Quantum Max Cut on a truncated tetrahedron with capped hexagons, with weights

On 16 qubits, hᵢⱼ = (1 − SWAPᵢⱼ)/2 projects on a singlet. Bound the top eigenvalue λ of Σ w hᵢⱼ over the 42 edges:
w = 3 on the path 12–13–…–16, 1–5, 1–13, 2–10, 2–13, 3–5, 3–10, 4–5, 4–10, 5–6, 5–7, 5–8, 6–13, 7–15, 8–15, 9–10, 9–15, 10–11, 10–12, 11–15, 13–16
w = 2 on 1–2, 1–3, 1–6, 2–3, 2–12, 3–4, 4–8, 4–9, 6–7, 6–14, 7–8, 7–14, 8–9, 9–11, 11–12, 11–16, 12–16, 14–16

Bounds are rounded outwards (lower ones down, upper ones up). Percentages come from the printed bounds, and the share of λ that the matching achieves is rounded down.

Any state's score bounds λ from below. A maximum cut, {1,5,7,9,10,13,15,16} | {2,3,4,6,8,11,12,14}, misses 1–5, 1–13, 2–3, 2–12, 3–4, 4–8, 5–7, 6–14, 7–15, 9–10, 9–15, 11–12, 13–16, 15–16, and scores 72/2 as a product state. Singlets on the matching 1–2, 3–5, 4–9, 6–7, 8–15, 10–11, 12–16, 13–14 leave 1/4 on the other edges, and score 20 + 88/4 = 42.

From above, a star of d edges has Σh ≤ (d+1)/2, so the positive parts of 2⟨h⟩ − 1 form a fractional matching. Its dual, yᵢ + yⱼ ≥ w with y = 2 on {5,10,13,15} and 1 on {1,2,3,4,6,7,8,9,11,12,14,16}, gives λ ≤ (108 + 20)/2 = 64.

Squares of Hermitian operators are nonnegative, and expand by h² = h and {hᵢⱼ, hᵢₖ} = (hᵢⱼ + hᵢₖ − hⱼₖ)/2. Images are under the 24 symmetries generated by (2 3)(4 12)(5 13)(7 14)(8 16)(9 11), (1 2)(5 10)(6 12)(7 11)(8 9)(14 16) and (1 4 7)(2 9 14)(3 8 6)(10 15 13)(11 16 12).
  (3 − 2(h₁,₂ + h₁,₁₃ + h₂,₁₃))² = 9 − 6(h₁,₂ + h₁,₁₃ + h₂,₁₃), weight 2, 12 images
  (3 − 2(h₁,₅ + h₁,₆ + h₅,₆))² = 9 − 6(h₁,₅ + h₁,₆ + h₅,₆), weight 1, 12 images
The weighted sum is ≥ 0, with constant 12×2×9 + 12×9 = 324. Each coefficient of −h should reach 6w:
  12 edges like 1–2: 2×6 = 12
  24 edges like 1–5: 2×6 + 6 = 18
  1–6, 2–12, 3–4, 7–8, 9–11, 14–16: 2×6 = 12
So λ ≤ 324/6 = 54.

Diagonalization certifies 47.3579 ≤ λ ≤ 47.3580. Measured from the lower end, the stars are 35% off and these squares 14%. At level k of a hierarchy, a semidefinite program finds the best sum of squares of degree-k polynomials in Paulis or swaps:
  Pauli level 1 (9 moments): λ ≤ 61.2001, 29% off
  swap level 1 (269 moments, 0.1 s): λ ≤ 49.0413, 3.6% off
  Pauli level 2 (269 moments, 0.4 s): λ ≤ 48.9889, 3.4% off

Uncertified ⟨h⟩ at swap level 1 (in brackets, one of several top eigenstates, symmetrized), for one edge of each symmetry class: 0.50 (0.47) on 1–2, 0.44 (0.43) on 1–5, 0.43 (0.44) on 1–6.

Total spin 8 scores 0. For each lower total spin S, the top eigenvalue, and its bound from swap level 1 with ⟨hS²⟩ = S(S+1)⟨h⟩ imposed:
  S = 7, irrep [15,1], dimension 16 − 1 = 15: 12; bound 12.159
  S = 6, irrep [14,2], dimension 120 − 16 = 104: 23.258; bound 23.956
  S = 5, irrep [13,3], dimension 560 − 120 = 440: 33.485; bound 34.299
  S = 4, irrep [12,4], dimension 1820 − 560 = 1260: 42.023; bound 42.335
  S = 3, irrep [11,5], dimension 4368 − 1820 = 2548: 43.935; bound 45.415
  S = 2, irrep [10,6], dimension 8008 − 4368 = 3640: 45.616; bound 47.496
  S = 1, irrep [9,7], dimension 11440 − 8008 = 3432: 46.836; bound 48.662
  S = 0, irrep [8,8], dimension 12870 − 11440 = 1430: 47.358; bound 49.042
Only S = 0, 1 and 2 have bounds reaching λ.

By the printed squares alone, the matching achieves 42/54 ≥ 77.7% of λ.